Exactly solvable pieces for the SU(4) Heisenberg model on a partly triangle-decorated Union Jack lattice, J = (1, 1/2, 2/3)

SU(4) spins, each with four colours, sit on the infinite Union Jack lattice with an extra site joined to both ends of each bond of one kind. Its 2D cell has four sites (A, B, C1, C2), and A(1,0) is A shifted by (1,0) cells. Each cell's ten bonds form three symmetry classes:
class 1, J₁ = 1: A–A(1,0), A–A(0,1) (original bonds, making a connected net)
class 2, J₂ = 1/2: A–C1, A–C1(0,1), A–C2, A–C2(−1,0) (making a connected net)
class 3, J₃ = 2/3: A–B, A–B(−1,0), A–B(0,−1), A–B(−1,−1) (original bonds, making a connected net)
H = Σ J Pᵢⱼ counts each bond once, and Pᵢⱼ swaps two sites' colours. Bound the ground-state energy per site, e.

Decimal bounds are rounded outwards (lower ones down, upper ones up). Gaps and percentages come from the printed numbers.

Let pₖ be the mean of ⟨P⟩ over class k. The classes have 1/2, 1 and 1 bonds per site, so e = (1/2)p₁ + (1/2)p₂ + (2/3)p₃. An operator inequality on a small piece, averaged over its symmetry copies, constrains p₁, p₂ and p₃ in any state. Minimizing e under such constraints gives a lower bound. A piece's sites are numbered as listed. The sum C of all swaps within a set equals Σ (column − row) over the boxes of its Young diagram, which has at most four rows, and subsets' diagrams combine by the Littlewood–Richardson rule. Diagrams are given by row lengths, in the order of the C terms.

Single bonds allow −1 ≤ p₁, p₂, p₃ ≤ 1, so e ≥ −5/3, with the optimum p = (−1, −1, −1).

Stars.
(a) On the eight-arm star {A, B, C1, C2, B(−1,0), B(0,−1), C1(0,1), C2(−1,0), B(−1,−1)}, P₁₂+P₁₃+P₁₄+P₁₅+P₁₆+P₁₇+P₁₈+P₁₉ = C(1…9) − C(2…9) has minimum −3, at [3,3,2,1] [3,3,2] (C = −3, 0), [4,2,2,1] [4,2,2] (C = −1, 2), [4,3,1,1] [4,3,1] (C = 1, 4) and others, and next −2. Its bonds 1–3, 1–4, 1–7, 1–8 (class 2) and 1–2, 1–5, 1–6, 1–9 (class 3) give 4p₂ + 4p₃ ≥ −3, which the last optimum's −8 violates.
(b) The eight-arm star {A, B, A(1,0), A(−1,0), A(0,1), A(0,−1), B(−1,0), B(0,−1), B(−1,−1)} has the levels of (a). Its bonds 1–3, 1–4, 1–5, 1–6 (class 1) and 1–2, 1–7, 1–8, 1–9 (class 3) give 4p₁ + 4p₃ ≥ −3, which the last optimum's −8 violates.
(c) On the twelve-arm star {A, B, C1, C2, A(1,0), A(−1,0), A(0,1), A(0,−1), B(−1,0), B(0,−1), C1(0,1), C2(−1,0), B(−1,−1)}, P₁₂+P₁₃+P₁₄+P₁₅+P₁₆+P₁₇+P₁₈+P₁₉+P₁,₁₀+P₁,₁₁+P₁,₁₂+P₁,₁₃ = C(1…13) − C(2…13) has minimum −3, at [4³,1] [4³] (C = 3, 6), [5,4,3,1] [5,4,3] (C = 6, 9), [5,5,2,1] [5,5,2] (C = 9, 12) and others, and next −2. Its four class-1, four class-2 and four class-3 bonds give 4p₁ + 4p₂ + 4p₃ ≥ −3, which the last optimum's −12 violates.
By (a), (b) and (c), e = (1/24)(4p₂ + 4p₃) + (1/24)(4p₁ + 4p₃) + (1/12)(4p₁ + 4p₂ + 4p₃) ≥ −1/8 − 1/8 − 1/4 = −1/2, now at p = (0, 0, −3/4).

Simplices gain nothing, as p = (0, 0, −3/4) still satisfies both inequalities kept for these pieces: p₁ + 2p₃ ≥ −3, from equal weights on the triangle {A, B, A(0,1)}; and p₁ + 2p₂ ≥ −3, from equal weights on the triangle {A, C1, A(0,−1)}.

Complete multipartite pieces.
(d) On the complete bipartite graph of 2 + 3 sites {A, A(1,0), B, C2, B(0,−1)}, P₁₃+P₁₄+P₁₅+P₂₃+P₂₄+P₂₅ = C(1…5) − C(3…5) − C(1,2) has minimum −4, at [2,1³] [2,1] [1,1] (C = −5, 0, −1), and next −3, for example at [2,1³] [1³] [2] (C = −5, −3, 1). Its bonds 1–4, 2–4 (class 2) and 1–3, 1–5, 2–3, 2–5 (class 3) give 2p₂ + 4p₃ ≥ −4, which the last optimum's −3 satisfies.
They gain nothing, as p = (0, 0, −3/4) still satisfies all 6 inequalities kept for these pieces. The others aren't listed here.

Pieces with weighted inner bonds gain nothing, as p = (0, 0, −3/4) still satisfies all 71 inequalities kept for these pieces, which aren't listed here.

Trial states give upper bounds.
A group of n sites, antisymmetrized in n colours, has P = −1 inside. Between groups of n and m sites with s colours in common, ⟨P⟩ = s/(nm).
Colour {A, B, A(0,1), B(−1,0)} with 1,2,3,4, {C1} with 1, {C2} with 1, {C1(0,1)} with 1 and {C2(0,1)} with 1, and repeat by (1,1) and (1,−1). Then p₁ = (−1 + 3 × 1/4)/4 = −1/16, p₂ = 1/4 and p₃ = (4 × (−1) + 4 × 1/4)/8 = −3/8, so e ≤ −5/32 = −0.15625.
Random colours have e = 5/12, and the trial state gains 55/96 on that.

Each row keeps the pieces above it, except in the last column. Gaps run from the exact fractions above to the −5/32 of the trial state, relative to that gain.
pieces added | inequalities kept for these pieces (the strongest for each left side) | e ≥ | gap | e ≥ from these and single bonds
single bonds | 6 | −1.6667 | 264% | −1.6667
stars | 22 | −0.5000 | 60% | −0.5000
simplices | 2 | −0.5000 | 60% | −1.6667
complete multipartite pieces | 6 | −0.5000 | 60% | −1.2084
pieces with weighted inner bonds | 71 | −0.5000 | 60% | −1.0990
The last column also rests on:
  4p₁ + 2p₃ ≥ −4, from equal weights on the complete bipartite graph of 2 + 3 sites {A, A(1,1), B, A(1,0), A(0,1)}
  −p₁ + 4p₂ ≥ −3, from weights 2 (1–2, 1–3) and −1 (2–3) on the triangle {C1, A, A(0,−1)}
  8p₁ + 4p₃ ≥ −7, from weights 2 (2–4, 2–5, 3–4, 3–5) and 1 (1–2, 1–3, 1–4, 1–5) on the square pyramid {B, A, A(1,1), A(1,0), A(0,1)}
  −p₁ + 4p₂ + 8p₃ ≥ −7, from weights 2 (1–3, 1–4, 1–5, 2–3, 2–4, 2–5) and −1 (1–2) on the 5-site piece {A, A(1,0), B, C2, B(0,−1)}
  for complete multipartite pieces, e = (7/24)p₂ + (5/48)(2p₂ + 4p₃) + (1/8)(4p₁ + 2p₃) ≥ −7/24 − 5/12 − 1/2 = −29/24
  for pieces with weighted inner bonds, e = (31/384)(−p₁ + 4p₂) + (5/64)(8p₁ + 4p₃) + (17/384)(−p₁ + 4p₂ + 8p₃) ≥ −31/128 − 35/64 − 119/384 = −211/192
Of the inequalities kept in all rows together, 91 aren't printed above, as no bound in the table needs them.

So −0.5000 ≤ e ≤ −0.1562. The trial state leaves slack 5/2 in (a), 5/4 in (b) and 9/4 in (c). Multiplied by 1/24, 1/24 and 1/12, that is 30%, 15% and 55% of the gap of 11/32. With e ≤ −5/32, single bonds and the lettered inequalities force p₁ ≤ 0.771; p₂ ≤ 0.771.

With unweighted pieces alone, the bound depends on the number of colours as follows:
colours | inequalities that decide | e ≥
2 | 4p₂ + 4p₃ ≥ −1 (eight-arm star); p₁ + 2p₃ ≥ 0 (triangle); p₁ + 2p₂ ≥ 0 (triangle) | −1/48
3 | 4p₂ + 4p₃ ≥ −2 (eight-arm star); 4p₁ + 4p₃ ≥ −2 (eight-arm star); 4p₁ + 4p₂ + 4p₃ ≥ −2 (twelve-arm star) | −1/3
4 | 4p₂ + 4p₃ ≥ −3 (eight-arm star); 4p₁ + 4p₃ ≥ −3 (eight-arm star); 4p₁ + 4p₂ + 4p₃ ≥ −3 (twelve-arm star) | −1/2
5 | 4p₂ + 4p₃ ≥ −4 (eight-arm star); 4p₁ + 4p₃ ≥ −4 (eight-arm star); 4p₁ + 4p₂ + 4p₃ ≥ −4 (twelve-arm star) | −2/3
6 | p₃ ≥ −1 (bond); 4p₁ + 4p₂ + 4p₃ ≥ −5 (twelve-arm star) | −19/24
8 | p₃ ≥ −1 (bond); 4p₁ + 4p₂ + 4p₃ ≥ −7 (twelve-arm star) | −25/24